The Hartree–Fock weight in HCS⁻, from energy moments

HCS⁻ lies in the yz plane, with z pointing from C to S and H on the +y side. It has C–H = 1.15 Å, C–S = 1.69 Å and ∠HCS = 105°. Ĥ is the Coulomb Hamiltonian of 12 electrons (12 more are frozen) in 9 orbitals: 6a′² 7a′² 8a′² 9a′² 2a″² 10a′² of Hartree–Fock (RHF) in aug-cc-pVDZ, and the 3 virtual combinations closest to the STO-3G space. Its rounded integrals define a finite-basis problem, not the continuum one. Energies are in mEh, with totals counted from E(RHF) = −435.911 Eh. The Fock levels are 6a′ −781 (54% on S), 7a′ −508 (41% on S), 8a′ −292 (43% on S), 9a′ −197 (53% on C), 2a″ −163 (76% on S), 10a′ −68 (62% on S), 3a″ 409 (76% on C), 11a′ 732 (51% on S) and 12a′ 803 (51% on C). Percentages are uncertified weights of orbitals on atoms and, below, of vectors in excitations i → a of the RHF determinant (only the largest are listed).

ψ is the lowest of 1316 ¹A′ states (in Cs), with energy E₀. Bound w = |⟨Φ|ψ⟩|², for the RHF determinant Φ, from its Lanczos coefficients a_k (diagonal) and b_k, which encode its energy moments, and a sharp floor under the second level. Bounds are rounded outwards. Widths are taken from the printed bounds; other table entries, intermediate steps and diagnostics use unrounded values.

As exceptions, (V/D)², the share of the variance and the share of the slack come from the printed numbers.

The second ¹A′ level (78% 2a″ → 3a″), rounded down, is β = 226. A verified Cholesky factorization of Ĥ − β plus a rank-one term proves that only ψ lies below it (this step needs the whole matrix, and is not timed below). So w is Φ's whole weight below 226. These are the heaviest excitations in ψ, each with the norm V and mean energy D of its part of ĤΦ, and the first-order weight (V/D)² (all uncertified):
excitation | coupling V | energy D | (V/D)² | weight in ψ
2a″² → 3a″² | 88 | 785 | 0.013 | 0.011
2a″ → 3a″ | 0 | – | 0 | 0.0064
9a′ 2a″ → 3a″ 11a′ | 92 | 1006 | 0.0084 | 0.0059
8a′ 2a″ → 3a″ 11a′ | 96 | 1105 | 0.0075 | 0.0051
6a′ 2a″ → 3a″ 11a′ | 80 | 1549 | 0.0027 | 0.0025

Their V² make up 31% of the variance, b₁² = 320.80². With a₁ = 0, Cantelli's inequality gives w ≥ 226²/(226² + 320.80²) ≈ 0.331. Next, a₂ = 1617.90, so the Ritz values are 808.95 ∓ √(808.95² + 320.80²) = −61.29 and 1679.19. As E₀ is below the first, averaging (Ĥ − 1679.19)² in Φ gives w ≤ (320.80² + 1679.19²)/1740.48² ≈ 0.965 (Gauss). For the other side, the pivots of the Lanczos matrix minus β start from d₁ = −226, with d₂ = 1617.90 − 226 + 320.80²/226 = 1847.3. Closing the chain with a* = β + b₂²/d₂ = 226 + 651.39²/1847.3 = 455.7 makes β an eigenvalue, with the levels −106.2, 226 and 1953.8 (Gauss–Radau) and the lowest eigenvector (1, −0.3311, 0.3838). No spectrum with these moments has less weight below β (Chebyshev–Markov–Stieltjes), so w ≥ 1/(1 + 0.3311² + 0.3838²) ≈ 0.795.

Repeating this for 10 steps (6 ms to find a_k and b_k), the lowest levels also enclose E₀ (Lehmann, Ritz). The last column uses the uncertified w = 0.93722:
k | a_k | b_k | d_k | a* | E₀ ≥ | E₀ ≤ | w ≥ | w ≤ | width/(1 − w)
1 | 0 | 321 | −226 | −229 | −455.4 | 0 | 0.331 | 1 | 11
2 | 1618 | 651 | 1847 | 456 | −106.3 | −61.2 | 0.795 | 0.965 | 2.7
3 | 2347 | 1192 | 1891 | 978 | −79.0 | −68.1 | 0.900 | 0.954 | 0.86
4 | 2711 | 1426 | 1733 | 1399 | −74.1 | −70.2 | 0.925 | 0.949 | 0.38
5 | 3119 | 1727 | 1719 | 1960 | −72.8 | −71.1 | 0.932 | 0.945 | 0.21
6 | 3534 | 1867 | 1574 | 2440 | −72.44 | −71.62 | 0.9353 | 0.9421 | 0.11
7 | 4172 | 2070 | 1732 | 2700 | −72.31 | −71.92 | 0.9363 | 0.9400 | 0.059
8 | 4567 | 2143 | 1867 | 2686 | −72.26 | −72.07 | 0.9367 | 0.9388 | 0.033
9 | 4127 | 1711 | 1441 | 2258 | −72.229 | −72.155 | 0.93701 | 0.93790 | 0.014
10 | 3712 | 1829 | 1454 | 2527 | −72.220 | −72.189 | 0.93710 | 0.93752 | 0.0067

At k = 3, 69% of the slack is in the lower bound, whose spectrum puts 0.064 at 226. The true second level has 0.010, and the heaviest excited levels have 0.010 at 226 (78% 2a″ → 3a″), 0.0034 at 256 (68% 10a′² → 3a″²) and 0.0025 at 1433 (8.6% 8a′² → 12a′²), uncertified. Lowering β to 77 or −13 would leave w ≥ 0.789 or 0.402. Knowing E₀ = −72.21 would give Eckart's w ≥ 226/298.21 ≈ 0.757, and Gordon's w ≤ 1/(1 + (72.21/320.80)²) ≈ 0.952, and then [0.918, 0.945] at k = 2, [0.9327, 0.9408] at k = 3 and [0.9359, 0.9389] at k = 4.

Varying C–S, with new orbitals each time:
C–S | b₁ | a₂ | b₂ | β | w ≥ (Cantelli) | w at k = 2 | w later | heaviest excitation
1.50 Å | 325 | 1800 | 698 | 296 | 0.454 | [0.852, 0.971] | [0.9501, 0.9534] at k = 6 | 1.2% 2a″² → 3a″²
1.69 Å | 321 | 1618 | 651 | 226 | 0.331 | [0.795, 0.965] | [0.9363, 0.9400] at k = 7 | 1.1% 2a″² → 3a″²
2.00 Å | 309 | 1393 | 630 | 113 | 0.117 | [0.597, 0.957] | [0.8979, 0.9024] at k = 9 | 2.2% 2a″ → 3a″
2.30 Å | 294 | 1252 | 617 | 36 | 0.014 | [0.317, 0.953] | [0.8403, 0.8438] at k = 12 | 4.7% 2a″ → 3a″
2.70 Å | 280 | 1168 | 613 | −26 | none | [0.046, 0.951] | [0.7816, 0.7855] at k = 16 | 5.8% 2a″ → 3a″

So w falls at each step from 1.50 Å to 2.70 Å.